Consistent marginals for the spin-(3/2, ½) Ising chain with single-ion anisotropy and a field along z

Each cell n ∈ ℤ has spins aₙ and bₙ of lengths 3/2 and ½ (ħ = 1), and

H = Σₙ [aˣₙbˣₙ + bˣₙaˣₙ₊₁ − 0.5 (aᶻₙ)² − 0.75 (aᶻₙ + bᶻₙ)].

Bound the ground-state energy per cell, e, by requiring a cluster's density matrix to look translation invariant.

Gaps and percentages come from the printed, rounded numbers, unless stated otherwise.

On the consecutive sites a₁, b₁, a₂, b₂ (written a₁…b₂), sharing each term equally among its copies gives

K = (1/2) (aˣ₁bˣ₁ + aˣ₂bˣ₂) + bˣ₁aˣ₂ − (1/4) [(aᶻ₁)² + (aᶻ₂)²] − (3/8) (aᶻ₁ + aᶻ₂ + bᶻ₁ + bᶻ₂),

whose translates add up to H. The sectors of K begin at −2.91091 for even parity of the number of steps down from all spins up and −2.795 for odd. So e ≥ −2.9110 (bounds are verified and rounded outwards). Averaged over translations, the true state has the same reduced density matrix (marginal) on a₁b₁ and a₂b₂, and minimizing ⟨K⟩ under that condition raises the bound to −2.8344. To see what matters, each row below requires one more operator to have the same mean on all its copies in the cluster. Each was picked for its gain and simplicity, from up to 13 tried at that step.

operator | copies' means in the previous optimal density matrix | e ≥ | part of the full gain so far | lost if only this row is dropped (from unrounded values)
(aᶻₙ)² | 2.17, 1.77 | −2.8594 | 67% | 10%
bᶻₙ | 0.32, 0.43 | −2.8360 | 98% | 31%
aᶻₙ | 1.366, 1.352 | −2.8349 | 99% | 1%

The multipliers of these conditions add terms that cancel between translates. Rounded, they give the certificate

K′ = 0.5 aˣ₁bˣ₁ + 0.5 aˣ₂bˣ₂ + bˣ₁aˣ₂ − 0.5 (aᶻ₂)² − 0.25 aᶻ₁ − 0.5 aᶻ₂ − 0.75 bᶻ₁.

The sectors of K′ begin at −2.83733 for even parity and −2.83733 for odd. So e ≥ −2.8374. The last row's −2.8349 uses the multipliers before rounding, and the full −2.8344 uses all the conditions, in separate certificates.

On b₁…b₃, equal shares give −2.8389, and equal marginals on b₁a₂b₂ and b₂a₃b₃ give −2.8228.

operator | copies' means in the previous optimal density matrix | e ≥ | part of the full gain so far | lost if only this row is dropped (from unrounded values)
bᶻₙ | 0.406, 0.339, 0.406 | −2.8294 | 59% | 11%
(aᶻₙ)²bᶻₙ | 0.826, 0.877 | −2.8248 | 88% | under 0.1%
bᶻₙaˣₙ₊₁bˣₙ₊₁ | −0.063, −0.079 | −2.8236 | 95% | under 0.1%
bʸₙaʸₙ₊₁ | 0.119, 0.103 | −2.8232 | 98% | under 0.1%
aˣₙbˣₙ | −0.257, −0.262 | −2.8232 | 98% | 2%
bˣₙaˣₙ₊₁ | −0.261, −0.257 | −2.8228 | 100% | 2%

Rounded, the multipliers of these conditions give

K″ = 0.65 aˣ₂bˣ₂ + 0.35 aˣ₃bˣ₃ + 0.35 bˣ₁aˣ₂ + 0.65 bˣ₂aˣ₃ − 0.25 (aᶻ₂)² − 0.25 (aᶻ₃)² − 0.375 aᶻ₂ − 0.375 aᶻ₃ − 0.05 bᶻ₁ − 0.6 bᶻ₂ − 0.1 bᶻ₃.

The multiplier of (aᶻₙ)²bᶻₙ rounds to zero. The multiplier of bᶻₙaˣₙ₊₁bˣₙ₊₁ rounds to zero. The multiplier of bʸₙaʸₙ₊₁ rounds to zero. The sectors of K″ begin at −2.82335 for even parity and −2.793 for odd. So e ≥ −2.8234. The last row's −2.8228 uses the multipliers before rounding, in a separate certificate.

Matrix-product states of bond dimension χ give e ≤ −2.8087 (χ = 2) and −2.8097 (χ = 4 to 32). The best product state found has −2.7548, so the correlation energy is about 0.0549. The table's three lower bounds impose no condition, equal means for the terms of H, and equal marginals. The gap from the third to −2.8097 is given relative to the correlation energy.

best cluster tried of each length | states | no condition | terms of H | marginals | gap | time
b₁a₂b₂ | 16 | −2.857 | −2.857 | −2.857 | 86% | 0.3 s
a₁…b₂ | 64 | −2.9110 | −2.8349 | −2.8344 | 45% | 0.05 s
b₁…b₃ | 128 | −2.8389 | −2.823 | −2.8228 | 24% | 0.09 s
a₁…b₃ | 512 | −2.865 | −2.8189 | −2.8187 | 16% | 2 s

Hence −2.8187 ≤ e ≤ −2.8097. The lower bound comes from the marginals on a₁…b₃, by a separate certificate that is not printed. On a₁…b₃, operators outside H close 2% of the gap left at −2.8189.

uncertified mean | optimum on 4 spins | on 6 | trial state
aˣₙbˣₙ | −0.269 | −0.253 | −0.231
bˣₙaˣₙ₊₁ | −0.269 | −0.253 | −0.231
(aᶻₙ)² | 2.009 | 2.021 | 2.046
aᶻₙ | 1.363 | 1.370 | 1.385
bᶻₙ | 0.361 | 0.365 | 0.382

The optimum has entropy under 0.01 bits on a₁…b₂ but 0.63 on a₁b₁, a drop that no translation-invariant state can have. On a₁…b₃ the drop is 0.66 bits.

With coefficient g on O = aᶻₙ + bᶻₙ, equal marginals within b₁…b₃ and freshly optimized trial states with χ ≤ 16 give:

g | e ≥ | e ≤ | product state | gap | ⟨O⟩ at the optimum | in the trial state
−0.375 | −2.2568 | −2.2531 | −2.2486 | 82% | 1.211 | 1.173
−0.75 | −2.8228 | −2.8097 | −2.7548 | 24% | 1.731 | 1.767
−1.125 | −3.5079 | −3.5034 | −3.3886 | 3.9% | 1.889 | 1.901
−1.5 | −4.2271 | −4.2252 | −4.1250 | 1.9% | 1.939 | 1.942
−2.25 | −5.69598 | −5.69549 | −5.62500 | 0.70% | 1.972 | 1.973